Exactly solvable pieces for the spin-1/2 Heisenberg model on a bond-depleted face-centred cubic lattice, J = (1, 1, 1, 1)

Spins 1/2 sit on an infinite face-centred cubic lattice with 1/4 of its bonds removed. Its 3D cell has two sites (A1, A2), and A1(1,0,0) is A1 shifted by (1,0,0) cells. Each cell's nine bonds form four symmetry classes:
class 1, J₁ = 1: A1–A1(1,0,0), A1–A1(0,0,1), A2–A2(1,0,0), A2–A2(0,0,1) (making sheets)
class 2, J₂ = 1: A1–A1(1,0,−1), A2–A2(1,0,−1) (making chains)
class 3, J₃ = 1: A1–A2(1,1,0), A1–A2(0,1,1) (making chains)
class 4, J₄ = 1: A1–A2 (making dimers)
H = Σ J Sᵢ·Sⱼ counts each bond once, with ħ = 1. Bound the ground-state energy per site, e.

Decimal bounds are rounded outwards (lower ones down, upper ones up). Gaps and percentages come from the printed numbers.

Let cₖ be the mean of ⟨S·S⟩ over class k. The classes have 2, 1, 1 and 1/2 bonds per site, so e = 2c₁ + c₂ + c₃ + (1/2)c₄. An operator inequality on a small piece, averaged over its symmetry copies, constrains c₁, c₂, c₃ and c₄ in any state. Minimizing e under such constraints gives a lower bound. A piece's sites are numbered as listed, and a sum of spins shares its letter with its quantum number.

Single bonds allow −3/4 ≤ c₁, c₂, c₃, c₄ ≤ 1/4, so e ≥ −27/8, with the optimum c = (−3/4, −3/4, −3/4, −3/4).

Stars.
(a) On the nine-arm star {A1, A2, A1(1,0,0), A1(−1,0,0), A1(0,0,1), A1(0,0,−1), A1(1,0,−1), A1(−1,0,1), A2(1,1,0), A2(0,1,1)}, K = S₂+…+S₁₀ and T = S₁+K give S₁·K = (1/2)T(T+1) − (1/2)K(K+1) − 3/8, with minimum −11/4 at (K, T) = (9/2, 4) (next −9/4 at (7/2, 3), then −7/4 at (5/2, 2)). Its bonds 1–3, 1–4, 1–5, 1–6 (class 1), 1–7, 1–8 (class 2), 1–9, 1–10 (class 3) and 1–2 (class 4) give 4c₁ + 2c₂ + 2c₃ + c₄ ≥ −11/4, which the last optimum's −27/4 violates.
By (a), e = (1/2)(4c₁ + 2c₂ + 2c₃ + c₄) ≥ −11/8, now at c = (−3/8, −1/4, −1/4, −1/4).

Simplices gain nothing, as c = (−1/4, −1/4, −1/4, −3/4) has the same energy and satisfies the earlier ones and both inequalities kept for these pieces: c₂ + 2c₃ ≥ −3/4, from equal weights on the triangle {A1, A2(1,1,0), A2(0,1,1)}; and 2c₁ + c₂ ≥ −3/4, from equal weights on the triangle {A1, A1(1,0,0), A1(1,0,−1)}.

Complete multipartite pieces gain nothing, as c = (−1/4, −1/4, −1/4, −3/4) still satisfies all 7 inequalities kept for these pieces, which aren't listed here.

Pieces with weighted inner bonds.
(b) On the 6-site piece {A1, A2, A1(1,0,−1), A2(1,1,0), A1(−1,0,1), A2(0,1,1)}, K = S₃+S₄, L = S₅+S₆, M = S₂+K+L and T = S₁+M give 2S₁·M + S₅·S₆ + S₃·S₄ = T(T+1) − M(M+1) + (1/2)L(L+1) + (1/2)K(K+1) − 9/4, with minimum −3 at (K, L, M, T) = (0, 0, 1/2, 0), (0, 1, 3/2, 1) and (1, 1, 5/2, 2) (next −2 at (0, 1, 1/2, 0) and (1, 1, 3/2, 1)), up to swapping like groups of sites. Its bonds 1–3, 1–5 (class 2), 1–4, 1–6, 3–4, 5–6 (class 3) and 1–2 (class 4), counted with their weights, give 4c₂ + 6c₃ + 2c₄ ≥ −3, which the last optimum's −4 violates.
(c) On the 8-site piece {A1, A2, A1(1,0,0), A1(0,0,1), A1(−1,0,0), A1(−1,0,1), A1(0,0,−1), A1(1,0,−1)}, K = S₃+S₄, L = S₅+S₆, M = S₇+S₈, N = S₂+K+L+M and T = S₁+N give 2S₁·N + S₇·S₈ + S₅·S₆ + S₃·S₄ = T(T+1) − N(N+1) + (1/2)M(M+1) + (1/2)L(L+1) + (1/2)K(K+1) − 3, with minimum −15/4 at (K, L, M, N, T) = (0, 0, 0, 1/2, 0), (0, 0, 1, 3/2, 1), (0, 1, 1, 5/2, 2) and (1, 1, 1, 7/2, 3) (next −11/4), up to swapping like groups of sites. Its bonds 1–3, 1–4, 1–5, 1–7, 5–6, 7–8 (class 1), 1–6, 1–8, 3–4 (class 2) and 1–2 (class 4), counted with their weights, give 10c₁ + 5c₂ + 2c₄ ≥ −15/4, which the last optimum's −21/4 violates.
(d) The 8-site piece {A1, A2, A1(1,0,0), A1(0,0,1), A1(−1,0,0), A1(0,0,−1), A2(1,1,0), A2(0,1,1)} has the levels of (c). Its bonds 1–3, 1–4, 1–5, 1–6 (class 1), 3–4, 5–6, 7–8 (class 2), 1–7, 1–8 (class 3) and 1–2 (class 4), counted with their weights, give 8c₁ + 3c₂ + 4c₃ + 2c₄ ≥ −15/4, which the last optimum's −21/4 violates.
(e) On the four-triangle windmill {A1, A1(1,0,0), A1(0,0,1), A1(−1,0,0), A1(0,0,−1), A1(1,0,−1), A2(1,1,0), A1(−1,0,1), A2(0,1,1)}, K = S₂+S₃, L = S₄+S₅, M = S₆+S₇, N = S₈+S₉, P = K+L+M+N and T = S₁+P give 2S₁·P + S₈·S₉ + S₆·S₇ + S₄·S₅ + S₂·S₃ = T(T+1) − P(P+1) + (1/2)N(N+1) + (1/2)M(M+1) + (1/2)L(L+1) + (1/2)K(K+1) − 15/4, with minimum −4 at (K, L, M, N, P, T) = (0, 0, 0, 1, 1, 1/2), (0, 0, 1, 1, 2, 3/2), (0, 1, 1, 1, 3, 5/2) and (1, 1, 1, 1, 4, 7/2) (next −3), up to swapping like groups of sites. Its four class-1, four class-2 and four class-3 bonds, counted with their weights, give 8c₁ + 6c₂ + 6c₃ ≥ −4, which the last optimum's −5 violates.
By (b), (c), (d) and (e), e = (11/340)(4c₂ + 6c₃ + 2c₄) + (4/85)(10c₁ + 5c₂ + 2c₄) + (29/170)(8c₁ + 3c₂ + 4c₃ + 2c₄) + (7/340)(8c₁ + 6c₂ + 6c₃) ≥ −33/340 − 3/17 − 87/136 − 7/85 = −677/680, now at c = (−59/340, −79/340, −69/340, −29/68).

Trial states give upper bounds.
Point the spins in a plane, with A1 at 0°, A2 at 180°, and turn them by 135°, 180° and 225° per cell along the three axes. Then c₁ = (1/4)cos 135°, c₂ = (1/4)cos 90°, c₃ = (1/4)cos 135° and c₄ = (1/4)cos 180°, so e ≤ −0.6553.
Put A2 down and A1 up, reversing with each step along the first, second or third axis. Then 4 of 4, 0 of 2, 2 of 2 and 1 of 1 bonds are antiparallel, so c = (−1/4, 1/4, −1/4, −1/4) and e ≤ −5/8 = −0.625.
On each antiparallel bond, with i up and j down, now apply exp(−2iθ SˣᵢSʸⱼ), and write s = sin θ, u = cos θ. These gates commute, and a partner of spin S shortens a site's mean spin by u^(2S). Summing 2S over a site's partners gives m = 7. With g = uᵐ⁻¹, a gated bond's ⟨S·S⟩ is multiplied by gᵢgⱼ + s(gᵢ + gⱼ), and any other's by u^(2S) for each partner that its ends don't share:
  c₁ = −(1/4)u¹² − (1/2)su⁶
  c₂ = (1/4)u⁸
  c₃ = −(1/4)u¹² − (1/2)su⁶
  c₄ = −(1/4)u¹² − (1/2)su⁶
At s = 0.18, c ≈ (−0.2867, 0.2191, −0.2867, −0.2867) and e ≤ −0.7843.

Each row keeps the pieces above it, except in the last column. Gaps run from the exact fractions above to the −0.7843 of the gated state, relative to its magnitude.
pieces added | inequalities kept for these pieces (the strongest for each left side) | e ≥ | gap | e ≥ from these and single bonds
single bonds | 8 | −3.3750 | 330% | −3.3750
stars | 40 | −1.3750 | 75% | −1.3750
simplices | 2 | −1.3750 | 75% | −1.6250
complete multipartite pieces | 7 | −1.3750 | 75% | −2.0000
pieces with weighted inner bonds | 148 | −0.9956 | 27% | −0.9956
The last column also rests on:
  2c₁ + 2c₂ ≥ −2, from equal weights on the square {A1, A1(1,0,0), A1(0,0,1), A1(1,0,−1)} (opposite corners first)
  2c₂ + 2c₄ ≥ −2, from equal weights on the square {A1, A2(1,0,−1), A2, A1(1,0,−1)} (opposite corners first)
  4c₁ + 2c₃ ≥ −5/2, from equal weights on the complete bipartite graph of 2 + 3 sites {A1, A1(1,0,−1), A1(1,0,0), A1(0,0,−1), A2(1,1,0)}
  4c₁ + 4c₃ ≥ −3, from equal weights on the complete bipartite graph of 2 + 4 sites {A1, A2(0,1,0), A1(−1,0,0), A1(0,0,−1), A2(1,1,0), A2(0,1,1)}
  for simplices, e = (1/2)(−c₂) + (1/2)c₄ + (1/2)(c₂ + 2c₃) + (2c₁ + c₂) ≥ −1/8 − 3/8 − 3/8 − 3/4 = −13/8
  for complete multipartite pieces, e = (1/4)(2c₁ + 2c₂) + (1/4)(2c₂ + 2c₄) + (1/4)(4c₁ + 2c₃) + (1/8)(4c₁ + 4c₃) ≥ −1/2 − 1/2 − 5/8 − 3/8 = −2
Of the inequalities kept in all rows together, 186 aren't printed above, as no bound in the table needs them.

So −0.9956 ≤ e ≤ −0.7843. The gated state leaves slack 1.5828 in (b), 1.4051 in (c), 0.3935 in (d) and 1.3008 in (e). Multiplied by 11/340, 4/85, 29/170 and 7/340, that is 24%, 31%, 32% and 13% of the gap of 0.2113. With e ≤ −0.7843, single bonds and the lettered inequalities force −0.550 ≤ c₁ ≤ −0.006; c₂ ≥ −0.626; −0.671 ≤ c₃ ≤ 0.041.

Varying J₂ alone also uses:
  8c₁ + 6c₂ + 2c₄ ≥ −4, from weights 2 (1–2, 1–3, 1–4, 1–5, 1–6, 1–7, 1–8) and 1 (5–6, 7–8) on the 8-site piece {A1, A2, A1(1,0,−1), A1(−1,0,1), A1(1,0,0), A1(0,0,1), A1(−1,0,0), A1(0,0,−1)}
  8c₁ + 7c₂ + 4c₃ ≥ −17/4, from weights 2 (1–2, 1–3, 1–4, 1–5, 1–6, 1–7, 1–8, 1–9) and 1 (4–5, 6–7, 8–9) on the 9-site piece {A1, A1(1,0,−1), A1(−1,0,1), A1(1,0,0), A1(0,0,1), A1(−1,0,0), A1(0,0,−1), A2(1,1,0), A2(0,1,1)}
The bound is then a broken line:
J₂ | optimal c | e ≥
0 to 3/4 | (−1/4, 1/4, −1/4, −3/4) | −9/8 + (1/4)J₂
3/4 to 83/54 | (−59/340, −79/340, −69/340, −29/68) | −519/680 − (79/340)J₂
83/54 to 11/6 | (−3/32, −7/16, −5/48, −5/16) | −43/96 − (7/16)J₂
11/6 to 2 | (−7/80, −9/20, −1/10, −3/10) | −17/40 − (9/20)J₂